Is the ground state in a magnetic field rotationally symmetric?

A particle in the plane has H = −∇² − BL + B²r²/4 + v, with L its angular momentum, B = 4 and v = r²/2 − 4r. Let E(m) be its lowest energy with L = m. Without a field the ground state has m = 0. Prove or refute that it still has.

Bounds are rounded outwards (lower ones down, upper ones up). Differences and percentages come from the rounded numbers as printed.

For ψ = rᵐe^(imθ)f(r) with m ≥ 0, f is a radial function in 2m + 2 dimensions with V = v + B²r²/4 − mB, and E(−m) = E(m) + 2mB.

For m = 5, V = 9r²/2 − 4r − 20. The state f = e^(−a²r²/2) has ⟨rⁿ⁺²⟩/⟨rⁿ⟩ = (n + 12)/(2a²) and ⟨r⟩ = 693√π/(512a), and kinetic energy 6a². So ⟨H⟩ = 6a² + 27/a² − 693√π/(128a) − 20, which has a minimum near a = 1.36, and a = 4/3 gives E(5) ≤ 32/3 + 243/16 − 2079√π/512 − 20 < −1.34.

For m = 0, V = 9r²/2 − 4r. For real W(r), integrating ‖ψ′ + Wψ‖² by parts gives H = A†A + U, with A = d/dr + W and U = V + div W − W², where div W = W′ + W/r (it is enough to treat ψ that vanish near r = 0). As A†A ≥ 0, E(0) ≥ inf U, and a number lies under U if the difference can be written with no negative term. With W = ar, U = (9/2 − a²)r² − 4r + 2a, and inf U is largest near a = 1.45. For W = 3r/2,
  div W = 3 and W² = 9r²/4
  U = 9r²/4 − 4r + 3
  U − 11/9 = 9r²/4 − 4r + 16/9 = (9/4)(r − 8/9)² ≥ 0
so E(0) ≥ 11/9 > 1.22.

So the claim is false. Uncertified, the levels for m = 0 to 5 are 1.593, 0.607, −0.065, −0.584, −1.007 and −1.363. The proved E(0) − E(5) ≥ 1.22 + 1.34 = 2.56 is 87% of the numerical difference.